Ising model on the pyrochlore lattice, with J₁, J₂, J₃, J₄ and J₆

The infinite pyrochlore lattice has sites (0,0,0), (1,1,0), (1,0,1), (0,1,1), repeated with periods (2,2,0), (2,0,2) and (0,2,2), with metric R² = x² + y² + z². Each site has a spin σ = ±1, and H = Σ J σᵢσⱼ, counting each pair once, with couplings labelled by symmetry class.

class | R² | example | pairs per site
1 | 2 | (0,0,0) to (1,1,0) | 3
2 | 6 | (0,0,0) to (2,−1,1) | 6
3 | 8 | (0,0,0) to (−2,2,0), no site at its midpoint | 3
4 | 10 | (0,0,0) to (−3,1,0) | 6
6 | 16 | (0,0,0) to (4,0,0) | 3

Bound the ground-state energy per site, E₀, for (J₁, J₂, J₃, J₄, J₆) = (−4, 4, 3, 1, −3), (20, −21, −16, 14, 18), (5, 2, 1, −1, 1) and (−12, 6, 5, 12, 3).

With spatial averages C = ⟨σᵢσⱼ⟩, the energy per site is E = 3J₁C₁ + 6J₂C₂ + 3J₃C₃ + 6J₄C₄ + 3J₆C₆. An inequality that holds in every state of a small cluster can be averaged over all the cluster's symmetry images. That makes it a linear constraint on these moments in any configuration, periodic or not. Below, a, b, c, … are the values on a cluster's sites, in order, and brackets give the classes of their pairs. Each step adds a constraint that the last optimum violates, and minimizes E again. The steps were picked from a wider search, with the final certificate known.

For (−4, 4, 3, 1, −3), E = −12C₁ + 24C₂ + 9C₃ + 6C₄ − 9C₆. Term by term, E ≥ −60 at the moments (C₁, C₂, C₃, C₄, C₆) = (1, −1, −1, −1, 1).
On the equilateral triangle a (2,2,0), b (1,0,1), c (3,1,2) [all pairs in class 2], ⟨(a+b+c)²⟩ = 3 + 6C₂ ≥ 1, as the sum is odd, so L₁ = 1 + 3C₂ ≥ 0. It was −2 at the last optimum; now linear programming gives E ≥ −44 at (1, −1/3, −1, −1, 1).
On the triangle a (0,0,0), b (4,0,0), c (1,1,0) [ac in class 1; bc in 4; ab in 6], (b+c−a)² ≥ 1 gives L₂ = 1 − C₁ + C₄ − C₆ ≥ 0. It was −2; now E ≥ −32 at (1, −1/3, −1, 1, 1).
On (0,0,0), (−2,2,0), (−2,0,2) [all pairs in class 3], (a+b+c)² ≥ 1 gives L₃ = 1 + 3C₃ ≥ 0. It was −2; now E ≥ −26 at (1, −1/3, −1/3, 1, 1).
On (3,−1,0), (0,0,0), (1,0,1) [bc in 1; ac in 2; ab in 4], (a−b+c)² ≥ 1 gives L₄ = 1 − C₁ + C₂ − C₄ ≥ 0. It was −4/3; now E ≥ −22 at (1, −1/3, −1/3, −1/3, −1/3).
The certificate is E + 22 = 7L₁ + 9L₂ + 3L₃ + 3L₄, in which no term is negative. From above, a search of periodic cells suggests σ = −1 only where y ≡ 0, 3 mod 4 (8-site cell). Per cell 8 of 24, 32 of 48, 16 of 24, 16 of 48 and 0 of 24 pairs are antiparallel, and the moments are (1/3, −1/3, −1/3, 1/3, 1), so E₀ = −22.
Relative to the ordering energy (a uniformly random configuration’s energy minus this one’s), 22, the gap went 173%, 100%, 45%, 18%, 0, and dropping one constraint reopens it to 64% (L₁), 73% (L₂), 27% (L₃) or 18% (L₄). The simpler choice of σ = −1 only where y ≡ 1 mod 2 (4-site cell) has moments (−1/3, −1/3, 1, −1/3, 1), so the certificate's nonzero terms are L₃ = 4 and L₄ = 4/3, and it lies 3·4 + 3·(4/3) = 16 above the lower bound.

For (20, −21, −16, 14, 18), E = 60C₁ − 126C₂ − 48C₃ + 84C₄ + 54C₆. With L₁ to L₄, E ≥ −372 at (−1, 1, 1, −1, −1).
On (0,0,0), (4,0,0), (2,−1,1) [ac, bc in 2; ab in 6], (a+b−c)² ≥ 1 gives L₅ = 1 − 2C₂ + C₆ ≥ 0. It was −2; now E ≥ −264 at (−1, 1, 1, −1, 1).
On (0,0,0), (−3,1,0), (0,1,1) [ac in 1; ab, bc in 4], (a+b+c)² ≥ 1 gives L₆ = 1 + C₁ + 2C₄ ≥ 0. It was −2; now E ≥ −180 at (−1, 1, 1, 0, 1).
On (4,0,0), (2,2,0), (1,0,1) [bc in 2; ab in 3; ac in 4], (a−b+c)² ≥ 1 gives L₇ = 1 − C₂ − C₃ + C₄ ≥ 0. It was −1; now E ≥ −162 at (−1, 0, 1, 0, −1).
On (0,0,0), (1,1,0), (1,0,1) [all pairs in class 1], (a+b+c)² ≥ 1 gives L₈ = 1 + 3C₁ ≥ 0. It was −2; now E ≥ −134 at (−1/3, 0, 2/3, −1/3, −1).
On the sites of L₂, (a+b+c)² ≥ 1 gives L₉ = 1 + C₁ + C₄ + C₆ ≥ 0. It was −2/3; now E ≥ −124 at (−1/3, 1/3, 1/3, −1/3, −1/3).
On a (4,0,0), b (1,1,0), c (1,0,1), d (3,2,1), e (3,1,2) [bc, de in 1; ad, ae, bd, ce in 2; be, cd in 3; ab, ac in 4], ⟨(a+b+c−d−e)²⟩ = 5 + 4C₁ − 8C₂ − 4C₃ + 4C₄ ≥ 1, so L₁₀ = 1 + C₁ − 2C₂ − C₃ + C₄ ≥ 0. It was −2/3; now E ≥ −528/5 at (1/5, 1/5, 1/5, −3/5, −3/5).
On a (3,−1,0), b (4,0,0), c (1,1,0), d (2,2,0), e (1,0,1) [ab, cd, ce in 1; ae, de in 2; ac, bd in 3; ad, bc, be in 4], ⟨(b+c+e−a−d)²⟩ = 5 − 2C₁ − 4C₂ − 4C₃ + 6C₄ ≥ 1, so L₁₁ = 2 − C₁ − 2C₂ − 2C₃ + 3C₄ ≥ 0. It was −4/5; now E ≥ −102 at (0, 0, 1, 0, −1).
The certificate is E + 102 = 21L₅ + 30L₉ + 36L₁₀ + 6L₁₁ + 3(1 + C₆). Take σ = −1 only at (0,0,0), (−2,2,0), (3,3,0), (1,0,1), (0,1,1), (3,2,1), (2,3,1), (0,−2,2), (1,−1,2), (−2,0,2), (−1,1,2), (0,−1,3), (−1,0,3), (2,1,3), (1,2,3), (1,1,4), with periods (4,4,0), (4,0,4), (0,4,4) (32-site cell). Per cell 48 of 96, 96 of 192, 0 of 96, 96 of 192 and 96 of 96 pairs are antiparallel, which matches the optimum, so E₀ = −102.
Relative to the ordering energy, 102, the gap went 265%, 159%, 76%, 59%, 31%, 22%, 3.5%, 0, and dropping one constraint reopens it to 27% (L₅), 17% (L₉), 22% (L₁₀) or 3.5% (L₁₁). For general couplings the multipliers are (12J₃ + 6J₄ − 3J₁ − 12J₂)/4 on L₅, (3J₁ + 12J₃ + 18J₄)/4 on L₉, (3J₁ − 6J₃ − 6J₄)/2 on L₁₀, (6J₄ − 3J₁)/4 on L₁₁ and 3J₂ − 6J₃ − 6J₄ + 3J₆ on (1 + C₆). Varying J₄ alone, the proof holds for 10 ≤ J₄ ≤ 29/2.

For (5, 2, 1, −1, 1), E = 15C₁ + 12C₂ + 3C₃ − 6C₄ + 3C₆. With L₁ to L₁₁, E ≥ −19 at (−1/3, −1/3, −1/3, 1, −1).
On the sites of L₆, (a−b+c)² ≥ 1 gives L₁₂ = 1 + C₁ − 2C₄ ≥ 0. It was −4/3; now E ≥ −15 at (−1/3, −1/3, −1/3, 1/3, −1).
On the sites of L₅, (a+b+c)² ≥ 1 gives L₁₃ = 1 + 2C₂ + C₆ ≥ 0. It was −2/3; now E ≥ −13 at (−1/3, −1/3, −1/3, 1/3, −1/3).
On a (1,1,0), b (2,2,0), c (1,0,1), d (2,0,2), e (0,2,2) [ab, ac, cd in 1; ad, ae, bc, ce in 2; bd, be, de in 3], ⟨(a+b+c+d+e)²⟩ = 5 + 6C₁ + 8C₂ + 6C₃ ≥ 1, so L₁₄ = 2 + 3C₁ + 4C₂ + 3C₃ ≥ 0. It was −4/3; now E ≥ −35/3 at (−1/3, −1/3, 1/9, 1/3, −1/3).
On a (4,0,0), b (1,1,0), c (2,2,0), d (1,0,1), e (4,1,1) [ae, bc, bd in 1; cd, ce in 2; ac in 3; ab, ad, be, de in 4], ⟨(b+c+d−a−e)²⟩ = 5 + 6C₁ − 2C₃ − 8C₄ ≥ 1, so L₁₅ = 2 + 3C₁ − C₃ − 4C₄ ≥ 0. It was −4/9; now E ≥ −11 at (−1/3, −1/3, 1/9, 2/9, −1/3).
The certificate is E + 11 = 2L₈ + 3L₁₃ + (3/2)L₁₄ + (3/2)L₁₅. Take σ = −1 only at (0,0,0), (1,5,0), (1,0,1), (3,2,1), (2,3,1), (0,5,1), (0,2,2), (1,3,2), with periods (2,0,2), (2,4,−2), (−2,4,2) (16-site cell). Per cell 32 of 48, 48 of 96, 32 of 48, 32 of 96 and 48 of 48 pairs are antiparallel, and the moments are (−1/3, 0, −1/3, 1/3, −1), so E₀ = −11.
Relative to the ordering energy, 11, the gap went 73%, 36%, 18%, 6.1%, 0, and dropping one constraint reopens it to 15% (L₈), 15% (L₁₃), 18% (L₁₄) or 6.1% (L₁₅). The simpler choice of σ = −1 only where 3y + z ≡ 0, 1, 4 mod 6 (12-site cell) has moments (−1/9, −1/3, 1/9, 2/9, 5/9), so the certificate's nonzero terms are L₈ = 2/3, L₁₃ = 8/9, L₁₄ = 2/3 and L₁₅ = 2/3, and it lies 2·(2/3) + 3·(8/9) + (3/2)·(2/3) + (3/2)·(2/3) = 6 above the lower bound.

For (−12, 6, 5, 12, 3), E = −36C₁ + 36C₂ + 15C₃ + 72C₄ + 9C₆. With L₁ to L₁₅, E ≥ −205/2 at (2/3, −1/4, −1/3, −5/6, −1/2).
On (−1,−1,0), (0,0,0), (1,0,1) [ab, bc in 1; ac in 2], (a−b+c)² ≥ 1 gives L₁₆ = 1 − 2C₁ + C₂ ≥ 0. It was −7/12; now E ≥ −1088/13 at (19/39, −1/39, −1/3, −29/39, −29/39).
On the sites of L₄, (a+b−c)² ≥ 1 gives L₁₇ = 1 − C₁ − C₂ + C₄ ≥ 0. It was −8/39; now E ≥ −584/7 at (3/7, −1/7, −1/3, −5/7, −5/7).
On the sites of L₇, (a+b+c)² ≥ 1 gives L₁₈ = 1 + C₂ + C₃ + C₄ ≥ 0. It was −4/21; now E ≥ −564/7 at (3/7, −1/7, −1/7, −5/7, −5/7).
On the tetrahedron a (0,1,1), b (0,0,0), c (3,−1,0), d (3,2,1) [ab in 1; bc, cd, da in 4], one of a = b, b ≠ c, c ≠ d, d ≠ a must fail. Their failure rates obey (1 − C₁)/2 + 3(1 + C₄)/2 ≥ 1, or L₁₉ = 2 − C₁ + 3C₄ ≥ 0. It was −4/7; now E ≥ −488/7 at (3/7, −1/7, −1/3, −11/21, −5/7).
On a (2,0,−2), b (3,1,−2), c (3,0,−1), d (2,1,−1), e (3,−1,0), f (0,0,0), g (4,0,0), k (1,1,0), l (2,2,0), m (3,3,0), o (2,−1,1), p (1,0,1), r (0,1,1), s (4,1,1), t (3,2,1), u (2,3,1), v (2,0,2), w (3,1,2), add these lines, whose means follow the arrows:
  2(ad + bd + eg + eo + fk + gs + kr + lm + lu + ov + sw + vw) − 4(ac + bc + fp + mt + pr + tu) − 16(ab + fr + mu) → −48C₁
  11(es + ev + go + gw + ow + sv) + 8(ae + bg + fo + ms + rv + uw) + 4(ak + bl + de + df + dg + dm + ko + ku + kv + lr + ls + lw) → 162C₂
  4(do + ds + ek + gl + kw + lv) + 2(af + bm + ew + gv + os + ru) → 36C₃
  8(ao + bs + ef + gm + rw + uv) + 4(ap + bt + cf + cm + pu + rt) + 2(dv + dw + el + gk + ks + lo) → 84C₄
  8(av + bw + em + fg + ou + rs) → 48C₆
Over 2¹⁸ states the least sum is −126, so L₂₀ = 21 − 8C₁ + 27C₂ + 6C₃ + 14C₄ + 8C₆ ≥ 0. It was −4/3; now E ≥ −955/14 at (3/7, −1/7, −1/3, −11/21, −23/42).
On (0,0,0), (−1,3,0), (−3,0,1) [ab, ac in 4; bc in a further class 5, with R² = 14], (a+b+c)² ≥ 1 gives 1 + 2C₄ + C₅ ≥ 0. On a (2,0,−2), b (2,−2,0), c (0,0,0), d (1,1,0), e (0,1,1) [cd, ce, de in 1; ad in 2; ab, ac, bc in 3; bd in 4; ae, be in 5], ⟨(a+b+c+d−e)²⟩ = 5 − 2C₁ + 2C₂ + 6C₃ + 2C₄ − 4C₅ ≥ 1, so 2 − C₁ + C₂ + 3C₃ + C₄ − 2C₅ ≥ 0. Adding these two with weights 2 and 1 cancels C₅ and leaves L₂₁ = 4 − C₁ + C₂ + 3C₃ + 5C₄ ≥ 0. It was −4/21; now E ≥ −68 at (1/2, 0, −1/3, −1/2, −1).
The certificate is E + 68 = (13/8)L₃ + (9/2)L₁₆ + (135/8)L₁₉ + (9/8)L₂₀ + (9/8)L₂₁. Take σ = −1 only at (0,0,0), (1,1,0), (3,3,0), (1,0,1), (0,1,1), (0,2,2), (1,2,3), (0,3,3), with periods (2,0,2), (2,4,−2), (−2,4,2) (16-site cell). Per cell 12 of 48, 48 of 96, 32 of 48, 72 of 96 and 48 of 48 pairs are antiparallel, which matches the optimum, so E₀ = −68.
Relative to the ordering energy, 68, the gap went 51%, 23%, 23%, 18%, 2.5%, 0.32%, 0, and dropping one constraint reopens it to 5.3% (L₁₆), 8.5% (L₁₉), 1.8% (L₂₀) or 0.32% (L₂₁). Dropping just L₃ costs nothing. As C₁ = 1/2 − (3/8)L₃ − (3/8)L₁₆ − (5/8)L₁₉ + (3/8)L₂₁, any configuration within ε of E₀ has 1/2 − (3/13)ε ≤ C₁ ≤ 1/2 + (1/3)ε.

The searches whose results were kept took 2 s.